Counting the vibrational levels of ¹²⁷I⁻–¹³²Xe

Let ρ = r/(4.3 Å) > 0 be the scaled separation in ¹²⁷I⁻–¹³²Xe, and u = 1/ρ. Without rotation, in cm⁻¹,

H = −B d²/dρ² + V, B = 0.0141, V = −850u⁴ + 1408u⁶ − 6779u⁸ + 9209u¹⁰ − 4500u¹² + 801u¹⁴.

B belongs to the reduced mass 64.68 daltons. V was fitted to counterpoise-corrected CCSD(T) energies in a diffuse triple-zeta basis from 3.7 to 9.2 Å (rms error 0.05% of the depth), so its coefficients are not the true long-range constants. The rounded numbers define H, whose continuum starts at 0.

Bound the number N of negative eigenvalues, and the scattering length of this model. All claims are about this model, not about experiment.

Bounds on the scattering length, and figures marked "at least" or "at most", are rounded outwards (lower ones down, upper ones up).

The substitution ψ(ρ) = ρφ(u) turns ⟨H⟩/B into ∫(φ′² + qφ²)du, where bound states have φ(0) = 0, and

q = V/(Bu⁴) ≈ −60280 + 99860u² − 480800u⁴ + 653100u⁶ − 319100u⁸ + 56810u¹⁰.

The long tail is now a finite well, since q ≥ 0 beyond u ≈ 1.16214. Bargmann's bound is the integral of u|q| over that well, about 40708.58 − 45536.1 + 197398.46 − 271623.92 + 143408.27 − 28729.57 = 35625.72, so N ≤ 35625.

The curve Au⁶ − Cu⁴ is solvable at zero energy, by u·exp(−√(A/B)u²/2) times Laguerre polynomials, and gains a level each time C/√(AB) passes 3, 7, 11, …. It lies under V for A = 980 and C = 1724, as 874 + 428u² − 6779u⁴ + 9209u⁶ − 4500u⁸ + 801u¹⁰ ≥ 0. Then C/√(AB) = 463.78, so N ≤ 116.

By Sturm's oscillation theorem, N is the number of nodes of the solution of φ″ = qφ that decays into the repulsive wall; it need not vanish at u = 0. Enclose q between staircases and integrate from a point beyond which q ≥ 0. The higher staircase, started with φ = 0, raises H and can only lose nodes. The lower one, started with φ′ = 0, can only gain them. On 5 steps of 0.24, with the phase 0.24√(−q) of each step in units of π:

u | q at most | phase | nodes so far | q at least | phase | nodes so far
1.2 to 0.96 | 16300 | – | 0 | −57900 | 18.38 | 18
0.96 to 0.72 | −57800 | 18.37 | 18 | −69600 | 20.15 | 39
0.72 to 0.48 | −55600 | 18.01 | 36 | −67700 | 19.88 | 58
0.48 to 0.24 | −54000 | 17.75 | 54 | −56100 | 18.09 | 77
0.24 to 0 | −56000 | 18.08 | 72 | −60300 | 18.76 | 95

These staircases give 72 ≤ N ≤ 95. Once the two counts agree, no level crosses zero between the staircases, and the scattering length −4.3φ′(0)/φ(0) Å lies between theirs. Starting from u = 1.3:

steps | N | scattering length (Å) | time
16 | 82 to 90 | no bound | 60 ms
64 | 85 to 87 | no bound | 300 ms
256 | 86 | [−1173, 2723] | 20 ms
1024 | 86 | [−28, 439] | 90 ms
4096 | 86 | [142, 252] | 400 ms
16384 | 86 | [182, 210] | 1.4 s
65536 | 86 | [192.8, 199.6] | 5.5 s

So ¹²⁷I⁻–¹³²Xe has exactly 86 vibrational levels in this model. Bargmann's integral is 414 times that, and the solvable curve has 30 too many. The semiclassical count, the integer part of ∫√(−q)du/π + 1/4 = 86.442, is right. Gribakin and Flambaum's estimate of the length is −1055.77 tan 85.9415091π = 196.22 Å, which is not excluded. Some other isotopes, with 65536 steps:

pair | B | semiclassical | N | scattering length (Å)
¹²⁷I⁻–¹²⁹Xe | 0.01426 | 85.96 | 85 | [−7833, −7486]
¹²⁷I⁻–¹³¹Xe | 0.01415 | 86.29 | 86 | [817, 828]

Gaps and ratios use the printed bounds unless stated. Intermediate decimals and uncertified values are each rounded from full precision.